Ground-state phase diagram of the hard-core lattice gas on the rectangular lattice

The infinite rectangular lattice consists of the integer points (x, y), with metric R² = x² + 2y². Each site has an occupation n = 0 or 1, and H = Σ V nᵢnⱼ − Σ μ nᵢ, counting each pair once, with couplings labelled by symmetry class. No two particles may form a pair of class 1.

class | R² | example | pairs per site
1 | 1 | (0,0) to (1,0) | 1
2 | 2 | (0,0) to (0,1) | 1
3 | 3 | (0,0) to (1,1) | 2
4 | 4 | (0,0) to (2,0) | 1

Bound the ground-state energy per site, E₀, for all real V₂, V₃, V₄ and μ.

With spatial averages θ = ⟨n⟩ and P = ⟨nᵢnⱼ⟩, the energy per site is E = −μθ + V₂P₂ + 2V₃P₃ + V₄P₄. An inequality that holds in every state of a small cluster can be averaged over all the cluster's symmetry images. That makes it a linear constraint on these moments in any configuration, periodic or not. Below, a, b, c, … are the values on a cluster's sites, in order, and brackets give the classes of their pairs.

On the pair a (0,0), b (2,0) [in class 4], L₁ = ⟨b(1−a)⟩ = θ − P₄ ≥ 0.
On the right triangle a (0,0), b (1,0), c (0,1) [ab excluded; ac in class 2; bc in 3], the integer N = a+b−c has ⟨N⟩ = θ and ⟨N²⟩ = 3θ − 2P₂ − 2P₃, so N(N−1) ≥ 0 gives L₂ = θ − P₂ − P₃ ≥ 0.
On (0,0), (1,0), (2,0) [ab, bc excluded; ac in 4], (a+b+c−1)(a+b+c−2) ≥ 0 gives L₃ = 1 − 3θ + P₄ ≥ 0.
On a (−1,0), b (0,0), c (1,0), d (0,1) [ab, bc excluded; bd in 2; ad, cd in 3; ac in 4], N = a+b+c−d has ⟨N⟩ = 2θ and ⟨N²⟩ = 4θ − 2P₂ − 4P₃ + 2P₄, so N(N−1) ≥ 0 gives L₄ = θ − P₂ − 2P₃ + P₄ ≥ 0.
On the sites of L₄, N = a+b+c+d has ⟨N⟩ = 4θ and ⟨N²⟩ = 4θ + 2P₂ + 4P₃ + 2P₄, so (N−1)(N−2) ≥ 0 gives L₅ = 1 − 4θ + P₂ + 2P₃ + P₄ ≥ 0.
On the rectangle a (0,0), b (1,0), c (0,1), d (1,1) [ab, cd excluded; ac, bd in 2; ad, bc in 3], N = a+b+c+d has ⟨N⟩ = 4θ and ⟨N²⟩ = 4θ + 4P₂ + 4P₃, so (N−1)(N−2) ≥ 0 gives L₆ = 1 − 4θ + 2P₂ + 2P₃ ≥ 0.

These, with the obvious P₂ ≥ 0, P₃ ≥ 0 and P₄ ≥ 0, enclose a polytope with 7 vertices. As E is linear, its least value at a vertex bounds E₀ from below.

vertex | k with Lₖ = 0 | θ | P₂ | P₃ | P₄ | E
I | 1, 2, 4 | 0 | 0 | 0 | 0 | 0
II | 1, 2, 3, 5, 6 | 1/2 | 1/2 | 0 | 1/2 | (V₂ + V₄ − μ)/2
III | 1, 2, 3, 4, 6 | 1/2 | 0 | 1/2 | 1/2 | (2V₃ + V₄ − μ)/2
IV | 2, 3, 4, 5 | 1/3 | 1/3 | 0 | 0 | (V₂ − μ)/3
V | 3, 4, 5, 6 | 1/3 | 0 | 1/6 | 0 | (V₃ − μ)/3
VI | 1, 6 | 1/4 | 0 | 0 | 1/4 | (V₄ − μ)/4
VII | 5, 6 | 1/4 | 0 | 0 | 0 | −μ/4

Periodic structures realize these:
I: the empty lattice.
II: particles only where x ≡ 0 mod 2 (2-site cell).
III: particles only where x + y ≡ 0 mod 2 (2-site cell).
IV: particles only where x ≡ 0 mod 3 (3-site cell).
V: particles only where x − y ≡ 0 mod 3 (3-site cell).
VI: particles only where 2x + y ≡ 0 mod 4 (4-site cell).
VII: particles only where x + 2y ≡ 0 mod 4 (4-site cell).

As all 7 are realized, the bound is always exact. A realized vertex is a ground state wherever no adjacent vertex (in brackets) is lower, for example:
V: μ ≥ V₃ (I), 3V₂ + 3V₄ ≥ 2V₃ + μ (II), 4V₃ + 3V₄ ≥ μ (III), V₂ ≥ V₃ (IV), μ ≥ 4V₃ (VII).
VI: μ ≥ V₄ (I), 2V₂ + V₄ ≥ μ (II), 4V₃ + V₄ ≥ μ (III), V₄ ≤ 0 (VII).
VII: μ ≥ 0 (I), 2V₂ + 2V₄ ≥ μ (II), 4V₂ ≥ μ (IV), 4V₃ ≥ μ (V), V₄ ≥ 0 (VI).

The last table starts from the box in which each moment has its own range, and admits the Lₖ by cluster size. It counts the region's vertices and those that a structure realizes. The searches whose results were kept took 0.01 s, with candidate clusters and inequalities already listed.

inequalities | vertices | realized | relative volume
none | 16 | 1 | 512
up to 2 sites | 12 | 1 | 256
up to 3 sites | 7 | 4 | 1.88
up to 4 sites | 7 | 7 | 1.00